A one-dimensional cluster A₂BC with contact forces

The real line holds two bosons A of mass 9, one particle B of mass 3 and one particle C of mass 1. H = Σpᵢ²/2mᵢ + Σgᵢⱼδ(xᵢ − xⱼ) over six pairs (ħ = 1), where g(AA) = −1, g(AB) = −1, g(AC) = −3 and g(BC) = −1. Is A₂BC stable, and where is the bottom E of its spectrum?

Decimal bounds, including those on the margin of stability, are rounded outwards (lower ones down, upper ones up). Percentages come from the printed bounds.

A pair of reduced mass μ has the cusp exp(−κ|x|), with κ = −μg: κ(AA) = 1 × 9/2 = 9/2, κ(AB) = 1 × 9/4 = 9/4, κ(AC) = 3 × 9/10 = 27/10 and κ(BC) = 1 × 3/4 = 3/4. So A₂ is bound at −½ × 9/2 × 1 = −9/4, AB is bound at −½ × 9/4 × 1 = −9/8, AC is bound at −½ × 27/10 × 3 = −81/20 and BC is bound at −½ × 3/4 × 1 = −3/8.

Hall–Post: the internal kinetic energy is the sum of the pairs' relative ones with weights (mᵢ + mⱼ)/22, and each weight divides that pair's energy. That gives E ≥ −(9/4)/(9/11) − 2 × (9/8)/(6/11) − 2 × (81/20)/(5/11) − (3/8)/(2/11) = −10703/400 = −26.7575.

Barta: E is at least the least Hψ/ψ of any positive ψ. The product ψ of the six cusps cancels every δ, and decays in each gap at the rate a = Σκ of the pairs spanning it. With vᵢ = −∂ᵢ ln ψ/mᵢ, the six orderings up to reflection have
ordering | a | v | Hψ/ψ = −Σ½mv² | probability, rounded to sum to 1
AABC | 189/20, 99/10, 123/20 | −21/20, −1/20, 5/4, 123/20 | −3969/800 − 9/800 − 75/32 − 15129/800 = −10491/400 | 0.1502
AACB | 189/20, 99/10, 21/4 | −21/20, −1/20, 93/20, 7/4 | −3969/800 − 9/800 − 8649/800 − 147/32 = −8151/400 | 0.1759
ABAC | 189/20, 51/5, 123/20 | −21/20, −1/4, 9/20, 123/20 | −3969/800 − 3/32 − 729/800 − 15129/800 = −9951/400 | 0.1458
ABCA | 189/20, 51/5, 189/20 | −21/20, −1/4, 3/4, 21/20 | −3969/800 − 3/32 − 9/32 − 3969/800 = −4119/400 | 0.0949
ACAB | 189/20, 51/5, 21/4 | −21/20, −3/4, 11/20, 7/4 | −3969/800 − 9/32 − 1089/800 − 147/32 = −4479/400 | 0.1708
BAAC | 21/4, 51/5, 123/20 | −7/4, −11/20, 9/20, 123/20 | −147/32 − 1089/800 − 729/800 − 15129/800 = −10311/400 | 0.2624
The least value, in AABC, proves E ≥ −10491/400 = −26.2275. The probabilities go as 1/Πa, and averaging with their unrounded values gives E ≤ −20.8051.

The v need not be a gradient. Squaring ∂ᵢ + mᵢvᵢ proves E ≥ −max Σ½mv² whenever the separation speeds of two neighbours, before and after their exchange, add up to at least −2g: 2 for AA, 2 for AB, 6 for AC and 2 for BC. The optimum rounds to this, with v reversed and negated in mirror images.
ordering | v | Σ½mv²
AABC | −1, 0, 1.15, 5.49 | 21.5538
AACB | −1.09, −0.09, 4.41, 2.07 | 21.5343
ABAC | −1.1, −0.26, 0.59, 5.37 | 21.5313
ABCA | −1.44, −0.61, 0.39, 1.61 | 21.62985
ACAB | −1.56, −0.57, 0.93, 2.1 | 21.6207
BAAC | −1.68, −0.52, 0.48, 5.49 | 21.55725
In BAAC, for instance, BA has 1.16 + 0.84 = 2 with ABAC, AA has 2 × 1 = 2 and AC has 5.01 + 0.99 = 6 with BACA. Hence E ≥ −21.62985.

For an upper bound, let the rate in a gap depend freely on the two groups that it separates: a = 10.6 for A–ABC, 5.5 for B–A₂C, 5.6 for C–A₂B, 9.9 for A₂–BC and 11.2 for AB–AC.
ordering | probability | v | Σ½mv² | contacts Σga
AABC | 0.1674 | −53/45, 7/90, 43/30, 5.6 | 25.03 | −10.6 − 9.9 − 5.6 = −26.1
AACB | 0.1705 | −53/45, 7/90, 4.4, 11/6 | 20.99 | −10.6 − 29.7 − 5.5 = −45.8
ABAC | 0.1480 | −53/45, −0.2, 28/45, 5.6 | 23.72 | −10.6 − 11.2 − 16.8 = −38.6
ABCA | 0.0782 | −53/45, −0.2, 0.6, 53/45 | 12.72 | −10.6 − 11.2 − 31.8 = −53.6
ACAB | 0.1507 | −53/45, −0.6, 19/30, 11/6 | 13.27 | −31.8 − 33.6 − 5.5 = −70.9
BAAC | 0.2852 | −11/6, −19/30, 28/45, 5.6 | 24.27 | −5.5 − 11.2 − 16.8 = −33.5
The unrounded entries give E ≤ −21.1228, and sums of 3, 8 and 24 such functions, with identical particles told apart and then symmetrized, give −21.1532, −21.2180 and −21.2323 (1.2 s).

Against E ≤ −21.2323, relative gaps are 26% for Hall–Post, 24% for Barta and 1.5% for the unrounded v, whose bound is −21.5606 (10 ms). Uncertified, the optimum's multipliers (and the trial state) give probability 0.309 (0.292) to BAAC, 0.188 (0.174) to AABC and 0.166 (0.169) to AACB, the trial state's three likeliest orderings, while ⟨δ⟩ is 6.34 (6.66) for AA, 4.00 (4.07) for AB, 4.31 (4.15) for AC and 2.93 (2.79) for BC.

The same bound on the fragments gives thresholds of at least −15.0849 for B + A₂C, at least −6.7930 for A + ABC, at least −5.9182 for C + A₂B, −207/40 for AB + AC and −21/8 for A₂ + BC. So A₂BC is stable, by at least 6.1474, or about 29% of |E|.